Zero-range trimers of one atom each of ¹⁷⁴Yb, ⁴¹K and ⁶Li

One atom each of ¹⁷⁴Yb, ⁴¹K and ⁶Li are at rest in the continuum, with orbital angular momentum L = 0. Units are such that ħ²/2m = 1/29, 6/41 and 1. The ¹⁷⁴Yb–⁶Li and ⁴¹K–⁶Li pairs alone have zero-range s-wave forces, which act only while the third particle's wave number q is below Λ = 1. The scattering length is a₁ = −50, −100, −3000, ∞, 1000, 200 or 10 for the first, with a₂ = 200. Enclose the trimers' energies E = −B.

Bounds and ranges are rounded outwards (lower ends down, upper ends up), with λ and each entry of Schur's maximum rounded up. Percentage excesses come from the printed bounds.

Counting levels. Below the dimer threshold, the number of levels under −B equals the number of eigenvalues above 1 of the Skorniakov–Ter-Martirosian kernel K(q, q′) on 0 < q < Λ (Birman–Schwinger). With k = ħ²/2m, a pair ij and its spectator l have kinetic energy κp² + νq², where κ = kᵢ + kⱼ and ν = kₗ + kᵢkⱼ/κ, and d(q) is the pair's inverse scattering amplitude. Passing a particle k from a pair κ to a pair κ′ contributes w/(π sin φ) times the Legendre function Q₀(z) = artanh(1/z), where sin φ = k/√(κκ′) and w counts the exchanges:
¹⁷⁴Yb–⁶Li has κ = 30/29 and ν ≈ 0.1797, so d₁(q) = √(0.1737q² + (29/30)B) − 1/a₁;
⁴¹K–⁶Li has κ = 47/41 and ν ≈ 0.1621, so d₂(q) = √(0.1414q² + (41/47)B) − 1/a₂;
w = 1 and sin φ ≈ 0.9183 give K₁₂ ≈ 0.3466 Q₀[((47/41)q² + (30/29)q′² + B)/(2qq′)]/√(d₁(q) d₂(q′)).
K is symmetric, and its other blocks vanish. These decimals are rounded, and everything is calculated from the unrounded κ, ν and sin φ.

Scale invariance. At B = 1/a = 0 and without the cut-off, each block multiplies q^(is − 1/2) by 2w sinh(φs)/[s sin 2φ cosh(πs/2)], with q measured in units of √κ. At s = 0 these form the matrix [0, 3.2010; 3.2010, 0], whose top eigenvalue is at most λ = 3.202. It falls to 1 at s₀ ∈ [1.45485, 1.45486], so when every a is infinite there is an Efimov tower, with energy ratios tending to exp(2π/s₀) ≈ 75.10. Since Q₀ is positive and falls as B grows, Schur's test rules out levels below −B if d(q) ≥ λq√(ν/κ) for all q < Λ. Take a₁ = ∞, where the threshold is at B ≈ 2.866×10⁻⁵. The worst q is Λ, so B ≤ max of κ(λΛ√(ν/κ) + 1/a)² − νΛ², that is of 1.67 and 1.52.

Sharper tests. A trace of K² or K⁴ below 1 also excludes levels. For two-sided bounds, K is interpolated at n Gauss points on each of about 7 panels (more at shallower depths). Analyticity bounds the error in the Hilbert–Schmidt norm by a δ ∝ 3⁻ⁿ, and no eigenvalue moves by more. For the lowest level:
test | B ≥ | B ≤ | its excess over the best lower bound | time
Schur's test | – | 1.67 | 4189% | <0.01 s
tr K² < 1 | – | 0.0904 | 132% | 0.07 s
tr K⁴ < 1 | – | 0.0605 | 55% | 0.08 s
n = 7, δ ≈ 0.13 | 0.024 | 0.063 | 62% | 0.1 s
n = 10, δ ≈ 0.0049 | 0.0382 | 0.0397 | 2.0% | 0.1 s
n = 14, δ ≈ 6.0×10⁻⁵ | 0.038924 | 0.038942 | 0.023% | 0.1 s
n = 19, δ ≈ 2.5×10⁻⁷ | 0.03893294 | 0.03893308 | 0.00036% | 0.2 s
At that level K's largest eigenvalues in size are about 1.000, −1.000, −0.213, 0.213 and 0.060; all but the 1 are slack in the traces. As the depth below threshold shrinks, the three highest eigenvalues rise (uncertified; the trace runs over all, unrounded):
depth | first | second | third | tr K²
4 | 0.0230 | 0.00013 | 1.1×10⁻⁶ | 0.001059
0.4 | 0.2644 | 0.0185 | 0.00190 | 0.1406
0.04 | 0.9900 | 0.2089 | 0.0587 | 2.055
0.004 | 1.731 | 0.6097 | 0.2457 | 6.889
0.0004 | 2.246 | 1.066 | 0.5172 | 13.13
4×10⁻⁶ | 2.916 | 1.813 | 1.037 | 26.99
4×10⁻⁸ | 3.151 | 2.005 | 1.168 | 32.24

The spectrum, with n = 19 (14 for the last column) and up to five levels. Depths are measured from the threshold.
a₁ | threshold B | depths of the levels | any other is shallower than
−50 | 2.866×10⁻⁵ | [0.03534, 0.03535]; [0.0002198, 0.0002199] | 3×10⁻⁹
−100 | 2.866×10⁻⁵ | [0.03709, 0.03710]; [0.0003604, 0.0003605] | 3×10⁻⁹
−3000 | 2.866×10⁻⁵ | [0.03884, 0.03885]; [0.0005513, 0.0005514]; [5.933×10⁻⁶, 5.935×10⁻⁶] | 3×10⁻⁹
∞ | 2.866×10⁻⁵ | [0.03890, 0.03891]; [0.0005590, 0.0005591]; [6.677×10⁻⁶, 6.679×10⁻⁶] | 3×10⁻⁹
1000 | 2.866×10⁻⁵ | [0.03908, 0.03909]; [0.0005827, 0.0005828]; [9.315×10⁻⁶, 9.317×10⁻⁶] | 3×10⁻⁹
200 | 2.866×10⁻⁵ | [0.03983, 0.03984]; [0.0006848, 0.0006849]; [2.826×10⁻⁵, 2.828×10⁻⁵] | 3×10⁻⁹
10 | 0.01034 | [0.05080, 0.05081] | 1×10⁻⁶